Temple's inequality for a well between two plateaus

(a) A particle on the line has H = −d²/dx² + V with V = 9 tanh³x + 20 tanh²x + tanh x (ħ²/2m = 1). E₀ is its lowest energy. Enclose E₀ from the mean and variance of H in simple states, with a proved bound on the next level.
(b) As in (a), with V = 9 tanh³x + 36 tanh²x + tanh x.

Bounds are rounded outwards (lower ones down, upper ones up), ρ is rounded down, and energy variances are rounded up. Gaps and percentages come from the rounded numbers as printed.

(a) Put t = tanh x ∈ (−1, 1), so that t′ = 1 − t² and V = 9t³ + 20t² + t, which tends to 10 on the left and 30 on the right.

Let E₁ be the bottom of the rest of the spectrum. The Rosen–Morse potential V₀ = 12t² + 2t has levels eₙ = 12 − (3 − n)² − 1/(3 − n)² while 3 − n > 1, and a continuum from 10. Since
  V − V₀ + 1/6 = 9t³ + 8t² − t + 1/6 = (t − 1/16)²(9t + 73/8) + (27t/256 + 805/6144) ≥ 0
min–max gives E₁ ≥ 31/4 − 1/6 = 91/12.

If E₁ ≥ ρ, then (H − E₀)(H − ρ) ≥ 0, so a state of mean energy η < ρ and variance σ² gives Temple's bounds η − σ²/(ρ − η) ≤ E₀ ≤ η. Take ρ = 91/12.

For ψ = φ = e^(−x/2) sech⁴x, (H − 15/4)ψ = (9t³ − 3t)φ. Averaging over the normalized φ², (n + 8)⟨tⁿ⁺¹⟩ = n⟨tⁿ⁻¹⟩ − ⟨tⁿ⟩, so ⟨t⟩ = −1/8, ⟨t²⟩ = 1/8, ⟨t³⟩ = −3/80, ⟨t⁴⟩ = 3/80 and ⟨t⁶⟩ = 1/64. Then
  (ψ, (H − 15/4)ψ) = ⟨9t³ − 3t⟩ = −27/80 + 3/8 = 3/80
  ‖(H − 15/4)ψ‖² = ⟨81t⁶ − 54t⁴ + 9t²⟩ = 81/64 − 81/40 + 9/8 = 117/320
so η = 15/4 + 3/80 = 303/80 and σ² = 117/320 − (3/80)² = 2331/6400. Thus E₀ ≥ 303/80 − (2331/6400)/(91/12 − 303/80) = 3363/911 > 3.691.

For ψ = (1 + 2t/3)φ with φ = e^(−x) (sech x)^(7/2), (H − 4)ψ = (6t⁴ + 35t³/6 − 13t²/12 − t − 1/6)φ. Averaging over the normalized φ², (n + 7)⟨tⁿ⁺¹⟩ = n⟨tⁿ⁻¹⟩ − 2⟨tⁿ⟩, so ⟨t⟩ = −2/7, ⟨t²⟩ = 11/56, ⟨t³⟩ = −3/28, ⟨t⁴⟩ = 9/112, ⟨t⁵⟩ = −3/56, ⟨t⁶⟩ = 19/448, ⟨t⁷⟩ = −1/32 and ⟨t⁸⟩ = 23/896. Then
  ‖ψ‖² = ⟨4t²/9 + 4t/3 + 1⟩ = 11/126 − 8/21 + 1 = 89/126
  (ψ, (H − 4)ψ) = ⟨4t⁵ + 89t⁴/9 + 46t³/9 − 7t²/4 − 10t/9 − 1/6⟩ = −3/14 + 89/112 − 23/42 − 11/32 + 20/63 − 1/6 = −323/2016
  ‖(H − 4)ψ‖² = ⟨36t⁸ + 70t⁷ + 757t⁶/36 − 887t⁵/36 − 1799t⁴/144 + 2t³/9 + 49t²/36 + t/3 + 1/36⟩ = 207/224 − 35/16 + 14383/16128 + 887/672 − 257/256 − 1/42 + 77/288 − 2/21 + 1/36 = 27/224
so η = 4 + (−323/2016)/(89/126) = 5373/1424 and σ² = (27/224)/(89/126) − (323/1424)² < 0.12. Thus E₀ ≥ 5373/1424 − 0.12/(91/12 − 5373/1424) > 3.741.

So 3.741 ≤ E₀ ≤ 3.774, a gap of 0.88% of the zero-point energy (3.77). Numerically (uncertified) E₀ ≈ 3.7604. On the same scale the lower bounds 3.691 and 3.741 miss it by 1.8% and 0.51%, and the upper bounds 3.788 and 3.774 by 0.73% and 0.36%. With the numerical E₁ ≈ 9.220 for ρ, the last state would give about 3.7511 (uncertified).

(b) Put t = tanh x ∈ (−1, 1), so that t′ = 1 − t² and V = 9t³ + 36t² + t, which tends to 26 on the left and 46 on the right.

The Rosen–Morse potential V₀ = 30t² + 10t/3 has levels eₙ = 30 − (5 − n)² − (25/9)/(5 − n)² while 5 − n > √15/3, and a continuum from 80/3. Since
  V − V₀ + 2/3 = 9t³ + 6t² − 7t/3 + 2/3 = (t + 1)[9(t − 1/6)² + 5/12] ≥ 0
min–max gives E₁ ≥ 1991/144 − 2/3 = 1895/144.

Take ρ = 13.

For ψ = (1 + 3t/4)φ with φ = e^(−x) sech⁵x, (H − 5)ψ = (27t⁴/4 + 9t³/2 − 9t²/4 − 3t/4 + 1/2)φ. Averaging over the normalized φ², (n + 10)⟨tⁿ⁺¹⟩ = n⟨tⁿ⁻¹⟩ − 2⟨tⁿ⟩, so ⟨t⟩ = −1/5, ⟨t²⟩ = 7/55, ⟨t³⟩ = −3/55, ⟨t⁴⟩ = 27/715, ⟨t⁵⟩ = −3/143, ⟨t⁶⟩ = 1/65, ⟨t⁷⟩ = −7/715 and ⟨t⁸⟩ = 7/935. Then
  ‖ψ‖² = ⟨9t²/16 + 3t/2 + 1⟩ = 63/880 − 3/10 + 1 = 679/880
  (ψ, (H − 5)ψ) = ⟨81t⁵/16 + 81t⁴/8 + 45t³/16 − 45t²/16 − 3t/8 + 1/2⟩ = −243/2288 + 2187/5720 − 27/176 − 63/176 + 3/40 + 1/2 = 299/880
  ‖(H − 5)ψ‖² = ⟨729t⁸/16 + 243t⁷/4 − 81t⁶/8 − 243t⁵/8 + 81t⁴/16 + 63t³/8 − 27t²/16 − 3t/4 + 1/4⟩ = 5103/14960 − 1701/2860 − 81/520 + 729/1144 + 2187/11440 − 189/440 − 189/880 + 3/20 + 1/4 = 33971/194480
so η = 5 + (299/880)/(679/880) = 3694/679 and σ² = (33971/194480)/(679/880) − (299/679)² < 0.0325. Thus E₀ ≥ 3694/679 − 0.0325/(13 − 3694/679) > 5.4360.

So 5.4360 ≤ E₀ ≤ 5.4404, a gap of 0.081% of the zero-point energy (5.45). Numerically (uncertified) E₀ ≈ 5.43931. On the same scale the lower bound misses it by 0.061%, and the upper by 0.020%. With the numerical E₁ ≈ 15.10 for ρ, this state would give about 5.43699 (uncertified).